Casimir bounds for spins 1/2 on a pentagonal prism

All 10 sites have spin s = 1/2. H = Σ J Sᵢ·Sⱼ over 15 bonds:
J = 1 on 1–2, 1–5, 2–3, 3–4, 4–5, 6–7, 6–10, 7–8, 8–9, 9–10
J = −1 on 1–6, 2–7, 3–8, 4–9, 5–10
Bound E₀, the lowest of its 1024 energies, by splitting H into solvable pieces.

Bounds are rounded outwards (lower ones down, upper ones up). Gaps, the slack and its shares come from the printed numbers.

If H is a sum of pieces, E₀ is at least the sum of their lowest eigenvalues. S(A) sums the spins on the sites A, so S(A)² = Σ s(s+1) + 2Σ Sᵢ·Sⱼ. Two such spins of sizes a and b, coupled to c (written a ⊗ b → c), have S(A)·S(B) = [c(c+1) − a(a+1) − b(b+1)]/2. Images are under the 20 symmetries generated by (2 5)(3 4)(7 10)(8 9), (1 2 3 4 5)(6 7 8 9 10) and (1 6)(2 7)(3 8)(4 9)(5 10).

Minimizing each bond, E₀ ≥ −10×(1/2)×(1/2 + 1) − 5×(1/2)×(1/2) = −8.75. That would need S₁·S(2,5) = −2×0.75 = −1.5, below its minimum −1.

A star is a site with some of its neighbours. A linear program shares the couplings among stars:
  0.5 S₁·S(2,5) ≥ −0.5×(1/2)×(1 + 1) = −0.5 [10 images]
  −S₁·S₆ ≥ −(1/2)×(1/2) = −0.25; likewise S₂·S₇, S₃·S₈, S₄·S₉ and S₅·S₁₀
Pairs in several pieces get their full J: 2×0.5 = 1 on 1–2 (and pairs equivalent by symmetry). So E₀ ≥ −10×0.5 − 5×0.25 = −6.25. Bicliques such as S(1,7)·S(2,6) gain nothing.

S(A)², S(B)² and S(A)·S(B) commute, so mixed pieces are solvable too, bonded or not:
  0.4 S(1…5)² ≥ 0.4×(1/2)×(3/2) = 0.3; likewise S(6…10)²
  −0.4 S₁·S(3,4) + 0.1 S(3,4)² is least at 1/2 ⊗ 1 → 3/2: −0.4×0.5 + 0.1×2 = 0 [10 images]
  −S₁·S₆ ≥ −(1/2)×(1/2) = −0.25; likewise S₂·S₇, S₃·S₈, S₄·S₉ and S₅·S₁₀
Pairs in several pieces get their full J: 0.8 + 0.2 = 1 on 1–2; 0.8 − 2×0.4 = 0 on 1–3 (and pairs equivalent by symmetry). Subtract the squares' s(s+1) terms, 6×0.75 = 4.5. So E₀ ≥ 2×0.3 − 5×0.25 − 4.5 = −5.15.

Any state's mean energy bounds E₀ from above. A collinear state with 2, 4, 7, 9 down frustrates 1–5, 6–10 and gives −13×0.25 + 2×0.25 = −2.75. In a coupled state Sᵢ acts as gᵢS(A) (projection theorem), with g = 1 at first. Joining A to B adds the energy K times the product S(A)·S(B), where K = Σ J gᵢgⱼ over the bonds between them:
  Align S(1,6) to 1: g = 1/2, inner bonds −1×0.25 = −0.25.
  Align S(2,7) to 1: g = 1/2, inner bonds −1×0.25 = −0.25.
  Align S(3,5,8,10) to 2: g = 1/4, inner bonds −2×1×0.25 = −0.5.
  Align S(4,9) to 1: g = 1/2, inner bonds −1×0.25 = −0.25.
  S(1,6) with S(2,7), 1 ⊗ 1 → 1: product (2 − 2 − 2)/2 = −1, K = 2×1×(1/2)×(1/2) = 0.5, energy −0.5; g scales by 1/2 and 1/2.
  S(3,5,8,10) with S(4,9), 2 ⊗ 1 → 1: product (2 − 6 − 2)/2 = −3, K = 4×1×(1/4)×(1/2) = 0.5, energy −1.5; g scales by (6 − 3)/2 = 3/2 and −1/2.
  S(1,2,6,7) with S(3,4,5,8,9,10), 1 ⊗ 1 → 0: product (0 − 2 − 2)/2 = −2, K = 4×1×(1/4)×(3/8) = 0.375, energy −0.75.
So E₀ ≤ −3×0.25 − 2×0.5 − 1.5 − 0.75 = −4, with S = 0.

method | certified E₀ | relative gap to −4.7840
15 bonds | ≥ −8.7500 | 83%
+ 40 stars | ≥ −6.2500 | 31%
+ 5 bicliques | ≥ −6.2500 | 31%
17 pieces as above | ≥ −5.1500 | 7.7%
SDP, ⟨O†O⟩ ≥ 0 for O linear in the spins (5 moments, <0.1 s) | ≥ −9.8177 | 105%
SDP, O quadratic (51 moments, <0.1 s) | ≥ −4.8678 | 1.8%
collinear | ≤ −2.7500 | 43%
coupled | ≤ −4.0000 | 16%
diagonalization (blocks ≤ 90, <0.1 s) | −4.7841 to −4.7840 | 0

Uncertified ⟨Sᵢ·Sⱼ⟩, averaged over images, in the ground state (coupled state in brackets): −0.365 (−0.275) on 1–2, 0.226 (0.250) on 1–6. The last split's slack, −4.784 + 5.15 = 0.366, divides among its pieces by how far their means in that state (from unrounded correlations) exceed their minima:
piece | mean | minimum | share with images
−0.4 S₁·S(3,4) + 0.1 S(3,4)² | 0.0174 | 0 | 48%
−S₁·S₆ | −0.2261 | −0.25 | 33%
0.4 S(1…5)² | 0.3366 | 0.3 | 20%
Rounding makes the shares total 101%.

Diagonalization finds S = 0 for the ground state. It puts other total spins, led by 1, above −4.4694, so at least 0.3146 higher.